Certified bond orders and spin densities of an acyclic C₉H₁₁ radical in the Hubbard model

The molecule is C₉H₁₁, with the SMILES [CH2]C=CC(C=C)=CC=C. Its nine carbons, numbered in that order, have one π orbital each, and the eight bonds are 1–2–3–4–5–6, 7–8–9 and 4–7. The Hamiltonian is H = −t Σ hᵢⱼ + U Σ nᵢ↑nᵢ↓, where hᵢⱼ = Σσ (c†ᵢσ cⱼσ + h.c.) hops along a bond. Here t = 1 and U = 1.5, so energies are in units of t.

Consider the lowest state of this finite lattice model with nine π electrons and total spin S = Sᶻ = 1/2, or the equal mixture if there are several. We bound its expectation values of 12 local operators X, such as h₅₆, Sᶻ₁, n₁↑n₁↓ and S₅·S₆. A bond's order is ⟨hᵢⱼ⟩/2.

Bounds are rounded outwards (lower ones down, upper ones up). Ratios and percentages come from the printed numbers.

The Hückel levels are ±2.053, ±1.414, ±1.209, ±0.570 and 0, so nine free electrons leave an open shell, with one in the orbital at 0. Atom by atom, the frontier orbital is (0.50, 0, −0.50, 0, 0, 0, 0.50, 0, −0.50) at 0. A Lanczos vector of spin 1/2 over 15,876 determinants shows that the lowest doublet has ⟨H⟩ ≤ −7.6463, against −7.2680 for the best determinant found, a correlation energy of 0.3783. So that doublet's ⟨X⟩ lies between the least and greatest values over all moments that obey its ceiling on ⟨H⟩, make ⟨A†B⟩ a positive semidefinite matrix, and have ⟨A†Z⟩ = 0 for Z = Σnᵢ − 9 and the total Sᶻ − 1/2 and S⁺. They are also invariant under particle–hole conjugation and the symmetry (1↔9, 2↔8, 3↔7). A and B run over 1, cᵢσ, nᵢ, nᵢ↑nᵢ↓, cᵢ↑cᵢ↓ and the spins Sᵢ and the families below, together with adjoints, spin-rotated images and i ↔ j.

level | added | moments | ⟨H⟩ ≥ | room under the ceiling | room/correlation energy | seconds for all X
1 | nᵢ↓cᵢ↑ on the 9 atoms | 237 | −7.8906 | 0.2443 | 65% | 1.9
2 | Sᶻᵢcⱼ↑ + S⁻ᵢcⱼ↓ on the 8 bonds | 419 | −7.7457 | 0.0994 | 26% | 4.1
3 | Sᶻᵢcₖ↑ + S⁻ᵢcₖ↓ on the 8 pairs i, k two bonds apart; c†c and cc on all 36 pairs (the D, Q and G conditions) | 1794 | −7.6731 | 0.0268 | 7.1% | 140
4 | stationarity conditions, ⟨[H, A†B]⟩ = 0, true of any eigenstate, for A and B of the form cᵢ↑ or nᵢ↓cᵢ↑ | 1812 | −7.6686 | 0.0223 | 5.9% | 140

Each end of each interval on ⟨X⟩ has its own verified certificate.

X | free electrons | level 1 | level 2 | level 3 | level 4 | symmetry-averaged trial state
h₁₂ | 1.611 | [1.02, 1.82] | [1.21, 1.74] | [1.375, 1.647] | [1.485, 1.565] | 1.536
h₂₃ | 1.124 | [0.66, 1.52] | [0.81, 1.39] | [0.930, 1.233] | [1.041, 1.121] | 1.078
h₃₄ | 1.190 | [0.72, 1.34] | [0.92, 1.29] | [1.051, 1.230] | [1.116, 1.176] | 1.154
h₄₅ | 0.833 | [0.26, 1.44] | [0.45, 1.23] | [0.613, 1.012] | [0.756, 0.870] | 0.805
h₅₆ | 1.809 | [0.96, 1.96] | [1.32, 1.90] | [1.540, 1.823] | [1.646, 1.740] | 1.712
h₅₆ − h₄₅ | 0.976 | [−0.34, 1.63] | [0.17, 1.40] | [0.563, 1.183] | [0.782, 0.982] | 0.907
Sᶻ₁ | 0.125 | [−0.11, 0.33] | [−0.01, 0.29] | [0.105, 0.218] | [0.143, 0.174] | 0.160
Sᶻ₂ | 0.000 | [−0.20, 0.18] | [−0.15, 0.11] | [−0.0745, −0.0025] | [−0.0495, −0.0278] | −0.0411
n₁↑n₁↓ | 0.234 | [0.045, 0.235] | [0.088, 0.203] | [0.1205, 0.1810] | [0.1444, 0.1601] | 0.1542
n₄↑n₄↓ | 0.250 | [0.08, 0.34] | [0.134, 0.268] | [0.1675, 0.2331] | [0.1935, 0.2187] | 0.2055
S₄·S₅ | −0.065 | [−0.60, 0.60] | [−0.27, 0.03] | [−0.159, −0.029] | [−0.126, −0.050] | −0.084
S₅·S₆ | −0.307 | [−0.66, 0.66] | [−0.54, −0.26] | [−0.481, −0.345] | [−0.429, −0.395] | −0.417

Level 2 proves that bond 5–6 has a higher order than 4–5 and that the interaction lowers ⟨n₁↑n₁↓⟩. Level 3 proves that the interaction lowers ⟨S₅·S₆⟩ and that the spin density on atom 2 is negative. Subtracting level 4's intervals of h₅₆ and h₄₅ would give [0.776, 0.984], 1.04 times as wide as bounding the difference itself. Stationarity narrows the intervals by 42% for S₄·S₅ up to 75% for S₅·S₆.

A worse trial state raises the ceiling. At level 3 the interval for h₄₅ then grows like this:

ceiling raised by | room | interval | width/√room
0 | 0.0268 | [0.613, 1.012] | 2.4
0.03 | 0.0568 | [0.520, 1.098] | 2.4
0.08 | 0.1068 | [0.407, 1.198] | 2.4
0.4 | 0.4268 | [−0.011, 1.532] | 2.4

From the first row to the third, the width goes as the room to the power 0.49, near the ½ expected if the least energy at fixed ⟨X⟩ is quadratic in ⟨X⟩.